The fourth heavy-hole miniband of a GaAs/AlGaAs superlattice with ten layers in 23 nm

At zero in-plane momentum, a heavy hole's envelope u(z) has H = −(d/dz) p (d/dz) + V, with p = (38.1/m) meV nm² for a relative mass m. These model layers repeat without end:

layer | material | d (nm) | V (meV) | m
1 | Al0.2Ga0.8As | 1.2 | 100 | 0.37
2 | GaAs | 4 | 0 | 0.35
3 | Al0.2Ga0.8As | 0.8 | 100 | 0.37
4 | GaAs | 3 | 0 | 0.35
5 | Al0.2Ga0.8As | 2 | 100 | 0.37
6 | GaAs | 3 | 0 | 0.35
7 | Al0.2Ga0.8As | 2 | 100 | 0.37
8 | GaAs | 2.5 | 0 | 0.35
9 | Al0.2Ga0.8As | 2 | 100 | 0.37
10 | GaAs | 2.5 | 0 | 0.35

Enclose miniband 4 for all Bloch vectors, in meV.

All bounds are rounded outwards (lower ones down, upper ones up). Widths, gaps and percentages come from the printed bounds.

A free (Neumann) cut lets u jump, so it can only lower the levels. A hard (Dirichlet) one forces u = 0, and can only raise them. Neither leaves any dependence on the Bloch vector. Cutting all ten interfaces leaves boxes with levels V + p(jπ/d)², from j = 0 if free and j = 1 if hard. Here p ≈ 102.973, 108.86, 102.973, 108.86, 102.973, 108.86, 102.973, 108.86, 102.973, 108.86 and pπ²/d² ≈ 705.8, 67.15, 1588, 119.4, 254.1, 119.4, 254.1, 171.9, 254.1, 171.9. Rounded outwards, the free levels start 0, 0, 0, 0, 0 and the hard ones 68, 120, 120, 172, 172.

Cutting through the middles of layers 1, 3, 5, 7 and 9 leaves five wells.

between layers | lowest free levels ≥ | lowest hard levels ≤
1 and 3 | 15.5, 77.6 | 43.5, 173.9
3 and 5 | 23.8, 109.8 | 60.3, 237.8
5 and 7 | 30.0, 108.0 | 50.0, 195.8
7 and 9 | 35.4 | 62.7, 243.4
9 and 1 | 31.4, 129.2 | 71.0

Sorted, these put miniband 4 in [31.4, 62.7] and miniband 5 above 35.4, which doesn't separate them.

Each level is certified by a count. A layer's solution with end values u and w gives ⟨H − E⟩ = a(u² + w²) − 2buw, where q = √(|E − V|/p), a = pq cot qd and b = pq/sin qd (hyperbolic if E < V). Adding these forms gives an exact Schur complement, a cyclic matrix in which neighbouring interfaces couple by −b (the last by +b if u is antiperiodic). So the levels below E number Σ ⌊qd/π⌋, over layers with E > V, plus that matrix's negative pivots (Wittrick–Williams).

By Floquet theory the bottom of miniband 4 is the fourth antiperiodic level. At E = 44.7, with p and q unrounded in the later columns:

layer | E − V | q | qd | a | b
1 | −55.3 | 0.7328 | 0.879 | 106.868 | 75.673
2 | 44.7 | 0.6408 | 2.563 | −106.849 | 127.603
3 | −55.3 | 0.7328 | 0.586 | 143.136 | 121.628
4 | 44.7 | 0.6408 | 1.922 | −25.591 | 74.302
5 | −55.3 | 0.7328 | 1.466 | 83.963 | 36.815
6 | 44.7 | 0.6408 | 1.922 | −25.591 | 74.302
7 | −55.3 | 0.7328 | 1.466 | 83.963 | 36.815
8 | 44.7 | 0.6408 | 1.602 | −2.178 | 69.790
9 | −55.3 | 0.7328 | 1.466 | 83.963 | 36.815
10 | 44.7 | 0.6408 | 1.602 | −2.178 | 69.790

From the interface before layer 1, the diagonal is 104.690, 0.019, 36.287, 117.545, 58.372, 58.372, 58.372, 81.785, 81.785, 81.785 and the corner entry 69.790. These rounded entries have pivots 105, −54.7, 334, 73.3, −17.0, 138, 18.4, 8.2, −513, 1.3, of the same signs as the exact ones, so the count is 0 + 3 = 3 and the bottom is above 44.7.

The top of miniband 4 is the fourth periodic level. At E = 50:

layer | E − V | q | qd | a | b
1 | −50 | 0.6968 | 0.836 | 104.94 | 76.57
2 | 50 | 0.6777 | 2.711 | −160.58 | 176.72
3 | −50 | 0.6968 | 0.557 | 141.78 | 122.28
4 | 50 | 0.6777 | 2.033 | −36.77 | 82.43
5 | −50 | 0.6968 | 1.394 | 81.17 | 37.95
6 | 50 | 0.6777 | 2.033 | −36.77 | 82.43
7 | −50 | 0.6968 | 1.394 | 81.17 | 37.95
8 | 50 | 0.6777 | 1.694 | −9.16 | 74.34
9 | −50 | 0.6968 | 1.394 | 81.17 | 37.95
10 | 50 | 0.6777 | 1.694 | −9.16 | 74.34

From the interface before layer 1, the diagonal is 95.78, −55.64, −18.80, 105.01, 44.40, 44.40, 44.40, 72.01, 72.01, 72.01 and the corner entry −74.34. These rounded entries have pivots 95.8, −117, 248, 44.8, −107, 57.8, −73.1, 91.7, 11.8, −2.5, of the same signs as the exact ones, so the count is 0 + 4 = 4 and the top is below 50.

Bisecting on the same count gives the levels for each choice of cut:

cut at | bottom ≥ | top ≤ | excess over the last row's width | time
every interface | 0 | 172 | 3208% | –
every barrier | 31.4 | 62.7 | 502% | 0.9 s
middle of layer 1 only | 42.77 | 50.44 | 48% | 0.2 s on average
middle of layer 2 only | 44.67 | 53.43 | 68% | –
middle of layer 3 only | 43.1 | 53.7 | 104% | –
middle of layer 4 only | 43.0 | 55.1 | 133% | –
middle of layer 5 only | 44.69 | 49.95 | 1.2% | –
middle of layer 6 only | 42.6 | 55.7 | 152% | –
middle of layer 7 only | 43.00 | 49.95 | 34% | –
middle of layer 8 only | 44.33 | 52.66 | 60% | –
middle of layer 9 only | 44.1 | 55.5 | 119% | –
middle of layer 10 only | 42.50 | 50.52 | 54% | –
no cut | 44.75 | 49.95 | – | 0.1 s

The free cut in layer 1 loses about 2.0 at the bottom. Adding γu² just after it and subtracting γu² just before it changes nothing in the uncut crystal, but makes the bound 44.74 at γ = 520, 44.75 at γ = 1000 and 44.75 at γ = 2100 meV nm. These γ are chosen from the uncut crystal's edge state, as about half, once and twice its p(du/dz)/u ≈ 1042 there.

With no cut, the bottom is also at most 44.76 and the top at least 49.94, so the width lies in [5.18, 5.20]. Miniband 3 ends in [42.22, 42.23], so the gap below lies in [2.52, 2.54]. Miniband 5 starts in [55.84, 55.85], so the gap above lies in [5.89, 5.91].